25 free fermions in a polyomino of 15 squares

· A B · ·
C D E F G
H I J K ·
L M N O ·

A to O are unit squares. Spinless fermions fill the lowest 25 levels λₙ of the continuum −∇² in their union, which has hard walls. Bound each level and the total energy. Which level is sin πx sin πy?

Bounds are rounded outwards (lower ones down, upper ones up). Gaps and percentages come from the printed bounds.

With area 15, the Li–Yau bound on the sum is 2π×25²/15 ≥ 261.7. Cutting the region into rectangles, and freeing each side that isn't entirely wall, lowers every level. A rectangle's levels are π² times the sum of (half-waves/length)² along x and y:

piece | size | hard on | levels/π²
AB | 2×1 | left, right, top | (1/2)² + (1/2)² = 1/2; 1 + (1/2)² = 5/4; too high: (1/2)² + (3/2)² = 5/2
CDEFHIJKLMNO | 4×3 | left, bottom | (1/8)² + (1/6)² = 25/576; (3/8)² + (1/6)² = 97/576; (1/8)² + (1/2)² = 17/64; (3/8)² + (1/2)² = 25/64; (5/8)² + (1/6)² = 241/576; (5/8)² + (1/2)² = 41/64; (1/8)² + (5/6)² = 409/576; (7/8)² + (1/6)² = 457/576; (3/8)² + (5/6)² = 481/576; (7/8)² + (1/2)² = 65/64; (5/8)² + (5/6)² = 625/576; (9/8)² + (1/6)² = 745/576; (1/8)² + (7/6)² = 793/576; (7/8)² + (5/6)² = 841/576; (3/8)² + (7/6)² = 865/576; (9/8)² + (1/2)² = 97/64; (5/8)² + (7/6)² = 1009/576; (11/8)² + (1/6)² = 1105/576; (9/8)² + (5/6)² = 1129/576; (7/8)² + (7/6)² = 1225/576; (11/8)² + (1/2)² = 137/64; (1/8)² + (3/2)² = 145/64; too high: (3/8)² + (3/2)² = 153/64
G | 1×1 | right, bottom, top | (1/2)² + 1 = 5/4; too high: (3/2)² + 1 = 13/4

Hard partitions raise every level:

piece | size | levels/π²
AB | 2×1 | (1/2)² + 1 = 5/4; 1 + 1 = 2; too high: (3/2)² + 1 = 13/4
CDEFHIJKLMNO | 4×3 | (1/4)² + (1/3)² = 25/144; (1/2)² + (1/3)² = 13/36; (1/4)² + (2/3)² = 73/144; (3/4)² + (1/3)² = 97/144; (1/2)² + (2/3)² = 25/36; (3/4)² + (2/3)² = 145/144; (1/4)² + 1 = 17/16; 1 + (1/3)² = 10/9; (1/2)² + 1 = 5/4; 1 + (2/3)² = 13/9; (3/4)² + 1 = 25/16; (5/4)² + (1/3)² = 241/144; (1/4)² + (4/3)² = 265/144; 1 + 1 = 2; (5/4)² + (2/3)² = 289/144; (1/2)² + (4/3)² = 73/36; (3/4)² + (4/3)² = 337/144; (3/2)² + (1/3)² = 85/36; (5/4)² + 1 = 41/16; (3/2)² + (2/3)² = 97/36; 1 + (4/3)² = 25/9; (1/4)² + (5/3)² = 409/144; too high: (1/2)² + (5/3)² = 109/36
G | 1×1 | 1 + 1 = 2; too high: 1 + 2² = 5

Crouzeix–Raviart levels μₙ on triangles of diameter at most h give 1/λₙ ≤ 1/μₙ + (0.1893h)² (Liu). This proves λ₂₇ ≥ 28, which lets the Lehmann–Goerisch method turn 26 piecewise polynomial Ritz functions into lower bounds. Level by level, there are four lower bounds and two upper ones:

n | ≥ cut | ≥ enclosing 5×4 box | ≥ Liu | ≥ Lehmann | ≤ Ritz | ≤ partitioned
1 | 0.42 | 1.01 | 1.46 | 1.46993 | 1.46994 | 1.72
2 | 1.66 | 2.19 | 3.44 | 3.45532 | 3.45533 | 3.57
3 | 2.62 | 2.86 | 3.75 | 3.76964 | 3.76966 | 5.01
4 | 3.85 | 4.04 | 6.15 | 6.18405 | 6.18407 | 6.65
5 | 4.12 | 4.16 | 6.45 | 6.48447 | 6.48448 | 6.86
6 | 4.93 | 5.94 | 6.93 | 6.95397 | 6.95399 | 9.94
7 | 6.32 | 6.02 | 9.34 | 9.39629 | 9.39631 | 10.49
8 | 7.00 | 6.93 | 10.30 | 10.36892 | 10.36895 | 10.97
9 | 7.83 | 7.13 | 10.82 | 10.87584 | 10.87585 | 12.34
10 | 8.24 | 8.78 | 11.08 | 11.15136 | 11.15139 | 12.34
11 | 10.02 | 9.10 | 12.36 | 12.44210 | 12.44212 | 14.26
12 | 10.70 | 10.26 | 14.28 | 14.36410 | 14.36412 | 15.43
13 | 12.33 | 10.48 | 15.06 | 15.16117 | 15.16120 | 16.52
14 | 12.33 | 11.44 | 15.37 | 15.46807 | 15.46810 | 18.17
15 | 12.76 | 11.86 | 16.47 | 16.61660 | 16.61663 | 19.74
16 | 13.58 | 12.33 | 16.75 | 16.89104 | 16.89107 | 19.74
17 | 14.41 | 13.42 | 19.19 | 19.35982 | 19.35989 | 19.74
18 | 14.82 | 14.82 | 19.60 | 19.73920 | 19.73921 | 19.81
19 | 14.95 | 15.42 | 19.67 | 19.84942 | 19.84948 | 20.02
20 | 17.28 | 15.81 | 21.44 | 21.64371 | 21.64379 | 23.10
21 | 18.93 | 16.18 | 22.69 | 22.95122 | 22.95134 | 23.31
22 | 19.34 | 16.67 | 23.39 | 23.66337 | 23.66370 | 25.30
23 | 20.99 | 17.00 | 24.05 | 24.30513 | 24.30543 | 26.60
24 | 21.12 | 18.97 | 25.25 | 25.52182 | 25.52247 | 27.42
25 | 22.36 | 19.73 | 25.57 | 25.83408 | 25.83509 | 28.04

Below, bracketing sums the cut and partitioned columns, and the finer Liu row and the last row sum theirs. The other rows are separate runs. Rows with a polynomial degree use Lehmann–Goerisch and Ritz, on meshes that are plain or graded towards the re-entrant corners. Liu's totals are compared with the last upper bound.

method | size | total ≥ | total ≤ | gap/upper | time
bracketing | 3 and 3 pieces | 282 | 398 | 29% | –
Liu, h = 0.35 | 684 edges | 324.3 | – | 11% | 90 ms
Liu, h = 0.088 | 11376 edges | 360.8 | – | 0.86% | 2.8 s
degree 2 | 205 functions | no bound, as Ritz value 26 is 29.06 | 376.8 | – | 10 ms
degree 3 | 487 functions | 357.9 | 364.7 | 1.9% | 50 ms
degree 3, graded | 793 functions | 360.5 | 364.4 | 1.1% | 0.1 s
degree 5, graded | 3151 functions | 363.9206 | 363.9237 | 0.00085% | 0.4 s

The function sin πx sin πy vanishes on every grid line, so 2π² = 19.739… is an exact level. Only the enclosure of λ₁₈ contains it, so it is that level, and simple. It has 15 nodal domains, where Courant's theorem allows 18.